Completing the square for LiH₆⁸⁺ as a centred square bipyramid

Nucleus 1 (charge 3) is at (0,0,0); nuclei 2–5 (charge 1) are at height z = 0, 1 from the z axis, at azimuths 0°, 90°, 180° and 270°; nucleus 6 (charge 1) is at (0,0,1.2); nucleus 7 (charge 1) is at (0,0,−1.2). They are held fixed. An electron in ℝ³, at distances r₁, …, r₇ from them, has H = −½Δ − 3/r₁ − 1/r₂ − … − 1/r₇ in atomic units. We bound its ground energy E from below by an inequality that holds point by point.

Bounds are rounded outwards (lower ones down, upper ones up). Gaps, and the percentages of them closed, come from the printed numbers.

For any real vector field F, ‖∇ψ + Fψ‖² ≥ 0 shows that E is at least the infimum of W = V + ½div F − ½|F|², V being H's potential. With unit vectors uᵢ pointing away from the nuclei, div uᵢ = 2/rᵢ. So F = 3u₁ + u₂ + u₃ + u₄ + u₅ + u₆ + u₇ cancels V exactly, but reaches |F| = 9 far away and proves only E ≥ −40.5.

The point group D₄h makes the sites within {2–5} and {6,7} equivalent. The distances are
site | to 1 | to 2 | to 3 | to 4 | to 5 | to 6 | to 7
1 | 0 | 1 | 1 | 1 | 1 | 1.2 | 1.2
2 | 1 | 0 | 1.41 | 2 | 1.41 | 1.56 | 1.56
6 | 1.2 | 1.56 | 1.56 | 1.56 | 1.56 | 0 | 2.4

Keep those cusps but let F = Σ fᵢuᵢ weaken with tᵢ = rᵢ/(rᵢ + 1.2). Then V + ½div F = Σ [(fᵢ − Zᵢ)/rᵢ + ½uᵢ·∇fᵢ], Zᵢ being the charges. Tuning the coefficients, and then searching among round ones nearby, gives
f₁ = 3 − 1.5t₁ + 3t₁² + 3t₁(t₂+t₃+t₄+t₅) + 0.5t₁(t₆+t₇),
f₂ = 1 − 3.5t₂ − 2.5t₂² + 0.5t₂t₁ + 2t₂t₄ + 0.5t₂(t₆+t₇),
f₆ = 1 − t₆ − 2t₆² − t₆t₁ − 0.5t₆(t₂+t₃+t₄+t₅) + 1.5t₆t₇,
and the others by symmetry. Far away every t is 1, so Σ fᵢ = 17.5 + 4×(−1.5) + 2×(−3.5) = 4.5 and W = −10.125. At some nearer points, in floating point, with W from the two rounded columns before it:
point | all tᵢ | all fᵢ | V + ½div F | ½F² | W
midway 1–2 | 0.29 0.29 0.48 0.56 0.48 0.52 0.52 | 4.57 0.28 −0.48 −1.02 −0.48 −0.28 −0.28 | −6.185 | 3.456 | −9.641
midway 1–6 | 0.33 0.49 0.49 0.49 0.49 0.33 0.60 | 4.96 −0.53 −0.53 −0.53 −0.53 0.30 −0.81 | −5.783 | 3.766 | −9.549
midway 2–3 | 0.37 0.37 0.37 0.57 0.57 0.54 0.54 | 5.15 0.05 0.05 −0.97 −0.97 −0.39 −0.39 | −5.674 | 4.581 | −10.255
midway 2–6 | 0.39 0.39 0.51 0.57 0.51 0.39 0.61 | 5.43 −0.04 −0.57 −0.98 −0.57 0.11 −0.84 | −5.415 | 4.740 | −10.155
1.2 beyond 2, seen from the centroid | 0.65 0.50 0.67 0.73 0.67 0.68 0.68 | 8.70 −0.15 −0.89 −1.41 −0.89 −1.21 −1.21 | −2.512 | 5.738 | −8.250
At a nucleus W stays finite, but can depend on the direction of approach: −10.03 at 1, −8.74 ± 1.46 at 2 and −8.64 ± 1.55 at 6. The lowest value that a search finds is −10.435, at the distances 0.54, 1.4, 0.82, 0.82, 1.4, 0.99, 1.6 from the nuclei. Points prove nothing between them, so interval arithmetic covers space, up to symmetry, with about 60000 boxes, and proves W ≥ −10.44 in all of them and beyond. Hence E ≥ −10.44.

W is concave in the coefficients, so tuning them is a convex problem. The proved floors below come from unrounded coefficients, tuned with a penalty on their size and a margin far away to spare boxes; the last column is the optimum without those, on sample points and uncertified. If ten million boxes give no proof, the penalty is raised, and the table counts only the last try. Gaps are measured from the top of −10.147 ≤ E ≤ −10.131, which 19 Sturmian shells give in 2.1 s.
terms in fᵢ | coefficients | E ≥ | gap/(−E) | boxes | time | optimum
tᵢ | 3 | −11.9 | 17% | 2000 | 0.4 s | −11.8
up to tᵢ² | 6 | −11.06 | 9.2% | 100000 | 0.5 s | −11.02
up to tᵢ⁴ | 12 | −10.51 | 3.7% | 300000 | 1.0 s | −10.46
up to tᵢ², tᵢtⱼ | 15 | −10.29 | 1.6% | 7000000 | 39 s | −10.17
up to tᵢ³, tᵢtⱼ | 18 | −10.29 | 1.6% | 200000 | 1.8 s | −10.16
up to tᵢ⁴, tᵢtⱼ, tᵢ²tⱼ, tᵢtⱼ² | 39 | −10.194 | 0.62% | 3000000 | 17 s | −10.143
Row 5's own tuning proved only −10.36, so it shows the floor of an earlier field in its family.

From the optimum −11.02, two more powers of tᵢ close 63% of the gap, and the products tᵢtⱼ instead close 96%. Leaving out one product and its symmetric partners lowers the optimum −10.17 to −10.24 for t₁t₂ (1 apart), −10.21 for t₁t₆ (1.2 apart), −10.19 for t₂t₆ (1.56 apart) and −10.18 for t₂t₃ (1.41 apart), but widens the fourth row's optimal gap by under a fifth for t₂t₄ (2 apart) or t₆t₇ (2.4 apart).